The transverse-field Ising model on an 8-site fragment of the triangular lattice, at Γ = 1

With Pauli matrices on 8 sites, H = C − Γ Σ Xᵢ and C = Σ J ZᵢZⱼ over 9 bonds:
J = 1 on 2–3, 4–5, 6–7
J = −1 on 1–3, 1–4, 3–4, 5–6, 5–8, 6–8
Bound the lowest energy E₀.

Bounds are rounded outwards (lower ones down, upper ones up), and the values g(b) are rounded down before they are summed. Errors come from the printed bounds.

C is least, −9, in 2 configurations, such as {1,3,4,7} down. So −9 − 8×1 = −17 ≤ E₀ ≤ −9. Give each site half of its bonds' energy, of size at most ½Σ|J|. Xᵢ anticommutes with that, so E₀ ≥ −2×√(1² + 0.5²) − 2×√(1² + 1²) − 4×√(1² + 1.5²) ≥ −12.276.

No off-diagonal element is positive, so E₀ ≥ min Hψ/ψ over configurations, for any ψ > 0 (Barta). Take ψ = r^(C/2) with r = 0.62. If flipping site i raises C by 2bᵢ, then Hψ/ψ = Σ g(bᵢ) with g(b) = −b/2 − 0.62ᵇ, which is at least −1.739 at b = 3, −1.385 at 2, −1.12 at 1, −1 at 0, −1.113 at −1, −1.602 at −2, −2.696 at −3. The worst configuration at each value of C:
C | configurations | down spins of the worst | Hψ/ψ
−9 | 2 | {1,3,4,7} | 4g(3) + 2g(2) + 2g(1) ≥ −11.966
−7 | 6 | {1,3,4} | 3g(3) + 2g(2) + 2g(1) + g(−1) ≥ −11.34
−5 | 18 | {2,5,6} | 2g(3) + g(2) + 4g(1) + g(−2) ≥ −10.945
−3 | 38 | {1,4,7} | 2g(3) + g(2) + 2g(1) + g(0) + g(−1) + g(−3) ≥ −11.912
−1 | 54 | {1,4} | g(3) + g(2) + 2g(1) + g(0) + 2g(−1) + g(−3) ≥ −11.286
1 | 66 | {2,4,5,7} | 4g(1) + 2g(0) + 2g(−3) ≥ −11.872
3 | 54 | {2,4,5} | 2g(1) + 2g(0) + 2g(−1) + 2g(−3) ≥ −11.858
5 | 18 | {4,5} | 2g(0) + 4g(−1) + 2g(−3) ≥ −11.844
So Barta's bound is E₀ ≥ −11.966.

The eigenvector certifies −11.14805 ≤ E₀ ≤ −11.14804. It has mean X ≈ 0.55, and weight ≈ 0.47 on the 2 minima of C. Optimized Barta and Rayleigh bounds, with sizes counted after symmetry, and errors from that upper end relative to the 2.14804 that it gains below −9:
  log ψ ∝ C (1 parameter): −11.945 (37%) and −10.899 (12%)
  a weight per bond (5 parameters): −11.802 (30%) and −10.914 (11%)
  + ZᵢZⱼ at distance 2 (9 parameters): −11.430 (13%) and −11.085 (2.9%)
  + all ZᵢZⱼ (16 parameters): −11.350 (9.4%) and −11.121 (1.3%)
  + any function of each bᵢ (18 parameters): −11.253 (4.9%) and −11.136 (0.56%)
Minimizing ⟨H⟩ subject only to ⟨O†O⟩ ≥ 0 needs no enumeration. It gives −11.423 (13%; 52 moments) with O spanned by 1 and single Paulis, −11.423 (13%; 92 moments) with bond ZZ too and −11.168 (0.93%; 448 moments, 0.1 s) with all bond strings.

The two simple lower bounds at other fields, each retuned:
Γ | anticommutation ≥ | r | Barta ≥ | E₀ ≤
0.25 | −9.27 | 0.38 | −9.32 | −9.13
3 | −25.83 | 0.8402 | −25.40 | −24.84
10 | −80.58 | 0.9503 | −80.40 | −80.23